Weighted cluster bounds for the Hubbard model with correlated hopping on a chain with four-rings and five sites per cell at n = 3/5

Spin-½ electrons move on an infinite one-dimensional lattice with sites A, B, C, D and E in each cell. Each cell's bonds, with the far end's cell offset in brackets, are of three types:
  α: A–C, A–D, B–C, B–D
  β: C–E, D–E
  γ: E–E(1)
Coordination numbers are 2 for A and B, 3 for C and D, and 4 for E.

  H = Σ_bonds [−t T_ij + κ(X_ij + X_ji)] + Σ_sites U d_i,

with T_ij = Σ_σ (c†_iσ c_jσ + h.c.), n_i = n_i↑ + n_i↓, d_i = n_i↑ n_i↓ and X_ij = Σ_σ (c†_iσ c_jσ + h.c.) n_i,−σ. Here t = 1, κ = 0.8 and U = 6. There are n = 3/5 electrons per site, or 3 per cell, and e is the ground-state energy per site. How well do clusters of 2 to 8 sites bound e from below?

Bounds are rounded outwards (lower ones down, upper ones up), and levels are rounded down unless marked “about”. Unless stated otherwise, gaps and percentages come from the printed numbers.

Single bonds. Sharing each site's terms equally among its bonds writes H − μ Σ n_i, with μ = 2.3, as a sum of two-site operators h.
  α, 4 per cell (1 = A, 2 = C): h = −T_12 + 0.8(X_12 + X_21) + 3 d_1 + 2 d_2 − 1.15 n_1 − (23/30) n_2. With N = 0 to 4 electrons the lowest levels are 0, −1.9766, −1.9793, −1.0496 and 7/6.
  β, 2 per cell (1 = C, 2 = E): h = −T_12 + 0.8(X_12 + X_21) + 2 d_1 + 1.5 d_2 − (23/30) n_1 − 0.575 n_2. The levels are 0, −1.6755, −1.4289, −0.8820 and 49/60.
  γ, 1 per cell (1 = E, 2 = E): h = −T_12 + 0.8(X_12 + X_21) + 1.5(d_1 + d_2) − 0.575(n_1 + n_2). The levels are 0, −1.575, −1.25, −0.825 and 0.7.
A cell has ⟨Σ n_i⟩ = 3, so e ≥ [4 × (−1.9793) + 2 × (−1.6755) − 1.575 + 2.3 × 3]/5 ≥ −1.1887.

Upper bounds come from trial states. Uncorrelated sites, filled at random so as to minimize just the on-site terms, have energy 0. A Hartree–Fock state in a doubled cell (local spins up to 0.38, a net spin of 0.21 per site, densities that differ by up to 0.28 on equivalent sites) gives e ≤ −0.6050. Matrix-product states of bond dimension 16, 40 and 100 give e ≤ −0.6981, −0.7029 and −0.7031, the last with Sᶻ = 1/2 per cell. A gap is the distance from a lower bound to −0.7031, relative to the energy 0.7031 gained over the uncorrelated sites.

Anderson's clusters. Averaging a ground state over the lattice's symmetries keeps its energy and gives equivalent terms equal means. The equivalent sites are A ~ B and C ~ D. So if a cluster operator h has the same total coefficient, for each type of term, as one cell of H − μ Σ n_i, then 5e − 3μ = ⟨h⟩, which is at least the lowest level λ of h over all sectors of particle number and Sᶻ. Each bound has its own best μ, and a cluster's means refer to a mixture of the lowest states of h with the right density. Several clusters (I, II, …) may share h, and then their λ add. In equal sharing, each of them counts once for every symmetric copy that it has per cell. The table gives the lower bound on e when each total is shared equally, and when the shares are optimized. Sites are named by position, so B1 is site B of cell 1.
row | sites | shape | bonds | largest sector | equal weights | optimized | gap | seconds
(a) | A0 C0 E0; C0 E0 E1 | path; path | 1α 1β; 1β 1γ | 9 | −1.1183 | −1.0282 | 46% | 0.1
(b) | A0 C0 E0 E1 | path | 1α 1β 1γ | 36 | −0.9799 | −0.9795 | 39% | 0.1
(c) | A0 C0 D0 E0 E1 | 4-ring, one dangling site | 2α 2β 1γ | 100 | −0.9061 | −0.8925 | 27% | 0.2
(d) | A0 B0 C0 D0 E0 E1 | three 4-rings, one dangling site | 4α 2β 1γ | 400 | −0.7730 | −0.7663 | 9.0% | 0.4
(e) | A0 B0 C0 D0 E0 C1 E1 | three 4-rings, two dangling sites | 4α 3β 1γ | 1225 | −0.8181 | −0.7592 | 8.0% | 2
(f) | E0 A1 B1 C1 D1 E1 E2 | three 4-rings, two dangling sites | 4α 2β 2γ | 1225 | −0.7563 | −0.7352 | 4.6% | 1
(g) | A0 B0 C0 D0 E0 C1 D1 E1 | three 4-rings, three dangling sites | 4α 4β 1γ | 4900 | −0.8422 | −0.7552 | 7.4% | 6
(h) | C0 E0 A1 B1 C1 D1 E1 E2 | three 4-rings, three dangling sites | 4α 3β 2γ | 4900 | −0.7942 | −0.7319 | 4.1% | 7
With equal weights (e), (g) and (h) each lose to some smaller cluster. Optimized, (f) with 7 sites beats every equal-weight row.

Number the sites as listed, from 1. Row (a) has bonds α 12, β 23 in I and β 12, γ 23 in II. Its optimized weights, at μ = 0.84, round to
  h on I = −4 T_12 − 1.69 T_23 + 3.2 X_12 + 3.2 X_21 + 1.81 X_23 + 1.17 X_32 + 12 d_1 + 6.07 d_2 + 2.06 d_3 − 1.68 n_1 − 1.82 n_2 + 0.46 n_3.
  h on II = −0.31 T_12 − T_23 − 0.21 X_12 + 0.43 X_21 + 0.75 X_23 + 0.85 X_32 + 5.93 d_1 + 1.97 d_2 + 1.97 d_3 + 0.14 n_1 − 0.73 n_2 − 0.57 n_3.
With 0, 1, 2, … electrons the lowest levels are about 0.00, −5.982, −5.979, −3.49, −1.59, 2.87, 14.05 on I; 0.00, −1.682, −1.682, −1.31, −0.49, 1.48, 7.55 on II. The proved minima give e ≥ [−5.9823 − 1.6821 + 0.84 × 3]/5 ≥ −1.0289. A separate certificate, not shown, has less rounded coefficients, and its own minima over all particle numbers give −1.0282.

Row (c) has bonds α 12 13, β 24 34, γ 45. Its optimized weights, at μ = 0.868, round to
  h = −4(T_12 + T_13)/2 − 2(T_24 + T_34)/2 − T_45 + 3.2(X_12 + X_13)/2 + 3.2(X_21 + X_31)/2 + 1.6(X_24 + X_34)/2 + 1.6(X_42 + X_43)/2 + 0.777 X_45 + 0.823 X_54 + 12 d_1 + 12(d_2 + d_3)/2 + 6.555 d_4 − 0.555 d_5 − 1.736 n_1 − 1.736(n_2 + n_3)/2 − 0.881 n_4 + 0.013 n_5.
The levels are about 0.00, −4.43, −6.71, −7.066, −7.066, −6.91, −5.09, −0.75, 4.18, 10.53, 21.32. The proved minimum gives e ≥ [−7.0661 + 0.868 × 3]/5 ≥ −0.8925.

Row (d) has bonds α 13 14 23 24, β 35 45, γ 56. Its optimized weights, at μ = 0.92, round to
  h = −4(T_13 + T_14 + T_23 + T_24)/4 − 2(T_35 + T_45)/2 − T_56 + 3.2(X_13 + X_14 + X_23 + X_24)/4 + 3.2(X_31 + X_32 + X_41 + X_42)/4 + 1.6(X_35 + X_45)/2 + 1.6(X_53 + X_54)/2 + 0.76 X_56 + 0.84 X_65 + 12(d_1 + d_2)/2 + 12(d_3 + d_4)/2 + 6.21 d_5 − 0.21 d_6 − 1.84(n_1 + n_2)/2 − 1.84(n_3 + n_4)/2 − 0.75 n_5 − 0.17 n_6.
The levels are about 0.00, −3.39, −5.70, −6.591, −6.594, −6.52, −6.590, −5.15, −1.37, 3.22, 8.19, 14.16, 20.80. The proved minimum gives e ≥ [−6.5936 + 0.92 × 3]/5 ≥ −0.7668. A separate certificate with less rounded coefficients gives −0.7663.

Row (h) has bonds α 35 36 45 46, β 12 57 67, γ 27 78. In its certificate, at μ = 0.94, h is the sum over rows of the coefficient times the average of the operators.
operators | equal share | mean at equal shares (uncertified) | optimized coefficient, rounded
T_ij on β bonds, total −2:
  T_12 | 1/3 | 0.61 | −0.09
  T_57, T_67 | 2/3 | 0.36 | −1.91
T_ij on γ bonds, total −1:
  T_27 | 1/2 | 0.75 | −0.55
  T_78 | 1/2 | 0.57 | −0.45
d_i on C and D, total 12:
  d_1 | 1/3 | 0.0005 | 0.01
  d_5, d_6 | 2/3 | 0.0008 | 11.99
d_i on E, total 6:
  d_2 | 1/3 | 0.002 | 0.89
  d_7 | 1/3 | 0.004 | 4.74
  d_8 | 1/3 | 0.001 | 0.37
X_ij on β bonds with i on C and D, total 1.6:
  X_12 | 1/3 | 0.03 | 0.08
  X_57, X_67 | 2/3 | 0.01 | 1.52
X_ij on β bonds with i on E, total 1.6:
  X_21 | 1/3 | 0.06 | 0.07
  X_75, X_76 | 2/3 | 0.02 | 1.53
X_ij on γ bonds, total 1.6:
  X_27 | 1/4 | 0.04 | 0.44
  X_72 | 1/4 | 0.05 | 0.41
  X_78 | 1/4 | 0.10 | 0.38
  X_87 | 1/4 | 0.07 | 0.37
n_i on C and D, total −1.88:
  n_1 | 1/3 | 0.83 | −0.02
  n_5, n_6 | 2/3 | 0.45 | −1.86
n_i on E, total −0.94:
  n_2 | 1/3 | 0.59 | −0.16
  n_7 | 1/3 | 0.62 | −0.69
  n_8 | 1/3 | 0.87 | −0.09
The terms that leave no choice add −4(T_35 + T_36 + T_45 + T_46)/4 + 12(d_3 + d_4)/2 + 3.2(X_35 + X_36 + X_45 + X_46)/4 + 3.2(X_53 + X_54 + X_63 + X_64)/4 − 1.88(n_3 + n_4)/2.
The levels are about 0.00, −3.33, −5.57, −6.30, −6.477, −6.481, −6.484, −6.480, −6.32, −6.02, −5.26, −3.86, −0.39, 3.87, 8.47, 14.19, 20.60. The proved minimum gives e ≥ [−6.4842 + 0.94 × 3]/5 ≥ −0.7329. A separate certificate with less rounded coefficients gives −0.7319. Equal weights let ⟨n_1⟩ exceed ⟨n_5⟩ by 0.38, and the optimum brings both to about 0.57.

Reweighting (h) gains 0.0623, or 68% of its gap at equal weights. By the unrounded bounds of separate runs, reweighting only n_i gives 34% of that gain, only T_ij gives 6%, only X_ij gives 2% and only d_i gives under 1%. Reweighting all but n_i gives 11%, all but T_ij gives 35%, all but X_ij gives 83% and all but d_i gives 99%.

The gap 0.0288 of (h) splits among the terms of H by the difference of their uncertified means:
term | coefficient per site | mean in the bound | in the best trial state | part of the gap
T_ij on α bonds | −0.8 | 0.59717 | 0.58615 | 0.0088
T_ij on β bonds | −0.4 | 0.41512 | 0.48463 | −0.0278
T_ij on γ bonds | −0.2 | 0.69350 | 0.45201 | 0.0483
d_i on A and B | 2.4 | 0.00032 | 0.00068 | 0.0009
d_i on C and D | 2.4 | 0.00044 | 0.00054 | 0.0002
d_i on E | 1.2 | 0.00173 | 0.00090 | −0.0010
X_ij on α bonds with i on A and B | 0.64 | 0.01433 | 0.02698 | 0.0081
X_ij on α bonds with i on C and D | 0.64 | 0.01523 | 0.01828 | 0.0020
X_ij on β bonds with i on C and D | 0.32 | 0.01067 | 0.01469 | 0.0013
X_ij on β bonds with i on E | 0.32 | 0.02007 | 0.02372 | 0.0012
X_ij on γ bonds | 0.32 | 0.05633 | 0.01499 | −0.0132

Result: −0.7319 ≤ e ≤ −0.7031, a gap of 4.1%. The lower bound comes from the separate certificate for row (h). The best mean-field energy found, −0.6050, is too high by 0.0981 to 0.1269.